Weighted clusters for the spin-1 Heisenberg model on a partly diamond-decorated Shastry–Sutherland lattice, J = (1, 0.5, 1)

Spins 1 sit on the infinite Shastry–Sutherland lattice with each bond of one kind replaced by a bonded pair of sites, each joined to both its ends. Its 2D cell has eight sites (A1 to A4, B1 to B4), and A2(0,1) is A2 shifted by (0,1) cells. Each cell's 18 bonds form three symmetry classes:
class 1, J₁ = 1: A1–A2, A1–A2(0,1), A1–A3, A1–A3(−1,0), A2–A4, A2–A4(−1,0), A3–A4, A3–A4(0,1) (original bonds, making a connected net)
class 2, J₂ = 0.5: A1–B3, A1–B4, A2–B1, A2–B2, A3–B1, A3–B2, A4–B3(1,−1), A4–B4(1,−1) (making squares)
class 3, J₃ = 1: B1–B2, B3–B4 (making dimers)
H = Σ J Sᵢ·Sⱼ counts each bond once, with ħ = 1. Bound the ground-state energy per site, e.

Bounds are rounded outwards (lower ones down, upper ones up), and a tiny safety margin can shift even round values. Gaps and percentages come from the printed numbers.

Let c₁, c₂, c₃ be the means of ⟨S·S⟩ over each class. Then e = c₁ + 0.5 c₂ + 0.25 c₃. Adding angular momenta shows 4c₁ ≥ −5 on a four-arm star (A1, A2, A3, A2(0,1), A3(−1,0)) and 2c₂ + c₃ ≥ −3 on a triangle (A3, B1, B2). Multiplying by 0.25 and 0.25 and summing gives e ≥ −2.0000.

Any state bounds e from above. These repeat a unit along the given cell vectors, perhaps with commuting or disjoint gates on top, so that interval arithmetic can evaluate them on the infinite lattice.
optimized unit | repeated by | e ≤
eight unentangled spins | (1,0) (0,1) | −1.375 + 10⁻⁶
eight spins with 18 commuting gates exp(−iθSᶻSᶻ), one a bond, in local axes | (1,0) (0,1) | −1.6029
two 10-site and two 2-site clusters | (1,1) (1,−2) | −1.5929
two 10-site and two 2-site clusters joined by four 3-site gates | (1,1) (1,−2) | −1.6473

For Anderson's cluster bound, spread one cell's total couplings, 8 for c₁, 4 for c₂ and 2 for c₃, over the matching terms in a cluster, to make an operator W. Averaged over its symmetry copies, ⟨W⟩ = 8e in the ground state, so e ≥ λ/8 for its lowest eigenvalue λ. The weights can be tuned, and other terms added with weights that cancel over equivalent places, since neither changes that average. These are five of 34 clusters tried with tuned weights, each the best trade-off of bound and simplicity in its size range, except IV, picked as a weaker contrast:
I, A1 with four of its six neighbours: A1, B3, B4, A2(0,1), A3(−1,0)
II, a class-1 bond with four of its ten neighbours: A1, A2, A3, A3(−1,0), B1, B2
III, a class-1 bond with six of its ten neighbours: A1, A2, A3, A3(−1,0), B1, B2, B3, B4
IV, a class-3 bond with its two neighbours and four further sites: B1, B2, A2, A3, A1(1,0), A1(0,−1), A4(−1,0), A4(0,1)
V, A1 with its six neighbours and three further sites: A1, A2, A3, A4, B3, B4, A2(0,1), A3(−1,0), B1, B2

The table has certified lower bounds on e, with the number of free weights in brackets. The gap is from a row's best bound to the best trial state's energy, relative to that energy's magnitude, 1.6473.
cluster | sites | bonds by class | equal weights | tuned weights | added pair terms | added four-site terms | gap | seconds
I | 5 | 2+2+1 | −2.0001 | none free | none free | none free | 21% | <0.1
II | 6 | 3+4+1 | −1.9321 | −1.9316 (3) | −1.9316 (6) | −1.9316 (9) | 17% | 0.2
III | 8 | 3+6+2 | −1.9384 | −1.8334 (5) | −1.8334 (14) | −1.8334 (36) | 11% | 1
IV | 8 | 4+4+1 | −2.0001 | none free | −1.8824 (2) | none free | 14% | 0.5
V | 10 | 6+6+2 | −1.8813 | −1.7501 (4) | −1.7501 (14) | not run | 6.2% | 11
On V, tuned weights close 56% of the gap from −1.8813 and added pair terms none.

Number the sites of V from 1 to 10. Each row's terms share its weight evenly.
for | terms | equal weight | mean in a ground state of that W | tuned weight
c₁ | 1–2, 1–3 | 8/3 | −1.129 | 4
c₁ | 1–7, 1–8 | 8/3 | −1.303 | 4
c₁ | 2–4, 3–4 | 8/3 | −1.428 | 0
c₂ | 1–5, 1–6 | 4/3 | 0.000 | 4
c₂ | 2–9, 2–10, 3–9, 3–10 | 8/3 | −0.659 | 0
c₃ | 5–6 | 1 | −2.000 | 2
c₃ | 9–10 | 1 | −1.000 | 0
Equal weights let c₂ be −0.659 on 2–9 but 0.000 on the equivalent 1–5. Tuning gives these two terms the weights 0 and 2.0, and both means become −0.307 in a mixture of the tuned W's lowest states. For total Sᶻ = 5, 6, 7, 8, 9, W's lowest levels are −14.0000, −14.0000, −14.0000, −12.0000, 0.0000, and no other sector goes below the least of them. With these rounded weights, interval Cholesky factorization proves W ≥ −14.0001, so e ≥ −1.7501.

So −1.7501 ≤ e ≤ −1.6473, which is 0.2723 to 0.3751 below the unentangled state's −1.375.
uncertified mean | optimum of cluster V | best trial state | difference × coefficient in e
c₁ | −1.2174 | −1.1364 | 0.0810
c₂ | −0.3906 | −0.1886 | 0.1010
c₃ | −1.3490 | −1.6664 | −0.0794
The last column adds up to 0.1026, which differs from cluster V's gap of 0.1028 owing to rounding.

Retuning cluster III, without added terms, at other values of J₃ gives these bounds, beside its uncertified means:
J₃ | e ≥ | c₁ | c₂ | c₃
0.25 | −1.7430 | −1.24 | −1.13 | 1.00
0.5 | −1.6916 | −1.28 | −0.57 | −1.00
0.75 | −1.7541 | −1.28 | −0.57 | −1.00
1.25 | −1.9584 | −1.33 | 0.00 | −2.00
1.5 | −2.0834 | −1.33 | 0.00 | −2.00
2 | −2.3334 | −1.33 | 0.00 | −2.00
Used as a trial state at another J₃, the original ground state has energy e + (0.25 c₃)(J₃ − 1), which can't be below that row's bound. Since e ≤ −1.6473, J₃ = 0.5 gives c₃ ≤ (−1.6916 + 1.6473)/(−0.125) ≤ 0.355.